Two qubits with ZZ coupling, and two modes with transverse and bond coupling

With Pauli matrices X, Y, Z and untruncated oscillators a and b, in units of a's quantum,
H = 0.5(Z₁ + Z₂) + 0.25Z₁Z₂ + a†a + 2b†b + 0.6X₁(a + a†) + 0.5Z₁Z₂(b + b†).
Bound the ground energy E from below, by sums of squares and by constraints on the ground state's moments.

Bounds are rounded outwards (lower ones down, upper ones up). Gaps and percentages come from the printed numbers, unless stated otherwise.

H is real and commutes with Z₂ and Z₁(−1)^(a†a). A Ritz state with up to 8 quanta gives E ≤ −1.1041081, which is S ≈ 0.354 below the uncoupled level at −0.750. Dropping the squares A†A with A = 0.6X₁ + a and 2A†A with A = 0.25Z₁Z₂ + b leaves −0.485 + 0.5(Z₁ + Z₂) + 0.25Z₁Z₂, so E ≥ −1.2350, a gap of 0.37 S.

Any other squares A†A may be dropped too, if what remains acts on the qubits alone. Letting A combine a, a†, b, b† and qubit operators of the same symmetry gives −1.1539, closing 62% of that gap. Further terms in A, the best pair first, with the runners-up in brackets:
iY₁b and iY₁b†: −1.1244, 84% closed (in their place, the pair with iY₁Z₂b would reach about −1.1244 and that with iY₁a −1.1244).
Z₁a and Z₁a†: −1.1077, 97% closed (in their place, the pair with Z₁Z₂a would reach about −1.1077 and that with X₁b −1.1219).
X₁Z₂b and X₁Z₂b†: −1.1068, 98% closed (in their place, the pair with X₁b would reach about −1.1068 and that with Z₁Z₂a −1.1077).

Pruned and rounded, such a certificate is H = R + Σ Qᵢⱼvᵢ†vⱼ, with Q positive semidefinite and given by its lower triangle:
v = (X₁, iY₁, a, a†, Z₁a, Z₁a†, iY₁b, X₁Z₂b, X₁Z₂b†),
Q = [0.056; −0.141, 0.506; −0.014, 0.12, 0.229; 0.016, −0.066, −0.052, 0.016; −0.201, 0.52, 0.016, −0.052, 0.736; −0.015, 0.078, 0.052, −0.016, 0.052, 0.019; 0, 0, 0, 0, 0, 0, 0.001; −0.025, −0.426, −0.012, 0.028, −0.012, −0.088, 0, 1.985; 0.025, −0.074, −0.028, 0.012, −0.088, −0.012, 0, 0, 0.014].
Expanding reproduces H's terms with oscillators, for example:
X₁a: −0.014 + 0.016 + 0.52 + 0.078 = 0.6
Z₁Z₂b: 0.426 + 0.074 = 0.5
a†a: 0.229 + 0.016 + 0.736 + 0.019 = 1
b†b: 0.001 + 1.985 + 0.014 = 2
iY₁a: 0.201 − 0.015 − 0.12 − 0.066 = 0
Z₂b: −0.025 + 0.025 = 0
a²: −0.052 + 0.052 = 0
Z₁a²: 0.052 − 0.052 = 0
Z₁a†a: 2·0.016 − 2·0.016 = 0
X₁Z₂ab: −0.028 + 0.028 = 0
What remains is R = −0.611 + 0.25Z₁ + 0.5Z₂ + 0.25Z₁Z₂, whose lowest eigenvalue gives E ≥ −1.111. This short version closes 95% of the first gap.

Allowing every A that is linear in the oscillators is the same as minimizing ⟨H⟩ over moments of degree 2 with all ⟨A†A⟩ ≥ 0, and gives −1.1068. An eigenstate also has ⟨[H, O]⟩ = 0, which that optimum violates. Of the most violated cases, these four gain most, with shares from unrounded bounds:
[H, X₁Z₂a] = −0.6Z₂ + 0.5iY₁a − X₁Z₂a + iY₁Z₂a + i(Y₁ab + Y₁b†a) has the mean −0.013. Imposed alone, it closes 4.2% of what is left.
[H, X₁a] = −0.6 − X₁a + iY₁a + 0.5iY₁Z₂a + i(Y₁Z₂ab + Y₁Z₂b†a) has the mean 0.013. Imposed alone, it closes 4.2% of what is left.
[H, Z₁Z₂b] = −0.5 − 2Z₁Z₂b − 1.2i(Y₁Z₂ab + Y₁Z₂a†b) has the mean 0.0079. Imposed alone, it closes under 1% of what is left.
[H, Z₁b] = −0.5Z₂ − 2Z₁b − 1.2i(Y₁ab + Y₁a†b) has the mean −0.0079. Imposed alone, it closes under 1% of what is left.
A ground state has ⟨O†[H, O]⟩ ≥ 0 as well, since O cannot lower its energy. The cases that limit the fourth moments are
O = a²: ⟨1.2X₁a†²a + 2a†²a²⟩ ≤ 0.
O = ab: ⟨0.6X₁a†b†b + 0.5Z₁Z₂a†b†a + 3a†b†ab⟩ ≤ 0.
O = b²: ⟨Z₁Z₂b†²b + 4b†²b²⟩ ≤ 0.

In the table O runs over the products whose commutator fits the degree, and ⟨Oᵢ†[H, Oⱼ]⟩ is a positive matrix. A row keeps the bound from a subset of its constraints if that came out higher.
constraints | moments | lower bound | gap/S | time
degree 2: squares | 35 | −1.1068 | 0.0076 | 20 ms
and [H, O] | 35 | −1.1063 | 0.0062 | 20 ms
and O†[H, O] | 35 | −1.1063 | 0.0062 | 30 ms
degree 4: squares alone | 151 | −1.1068 | 0.0076 | 80 ms
and O†[H, O] for O = a², ab, b² | 151 | −1.104130 | 6.2e-5 | 50 ms
and [H, O] | 151 | −1.1041152 | 2.0e-5 | 70 ms
and O†[H, O] | 151 | −1.1041152* | 2.0e-5 | 0.2 s
*Proved, but the solver was too inaccurate to tell whether these constraints give more.
Squares of degree 4 alone gain nothing, as their quartic terms cannot cancel. The solver's residuals are bounded with the ground state's ‖aᵏψ‖ ≤ 0.6ᵏ and ‖bᵏψ‖ ≤ 0.25ᵏ, which follow from taking those powers for O. Maximizing ⟨H⟩ under the last row's constraints gives E ≤ −1.104045 with no trial state.

With ⟨H⟩ held below the Ritz bound, the sixth row encloses these moments of the equal mixture of ground states:
moment | first row's optimum (uncertified) | proved
⟨Z₁⟩ | −0.726 | [−0.7298, −0.7296]
⟨Z₂⟩ | −1.000 | [−1.0000, −0.9999]
⟨Z₁Z₂⟩ | 0.726 | [0.7296, 0.7298]
⟨X₁a⟩ | −0.427 | [−0.4168, −0.4167]
⟨Z₁Z₂b⟩ | −0.195 | [−0.1933, −0.1932]
⟨a²⟩ | 0.256 | [0.2500, 0.2501]
⟨a†a⟩ | 0.198 | [0.1887, 0.1888]
⟨b†b⟩ | 0.042 | [0.0414, 0.0415]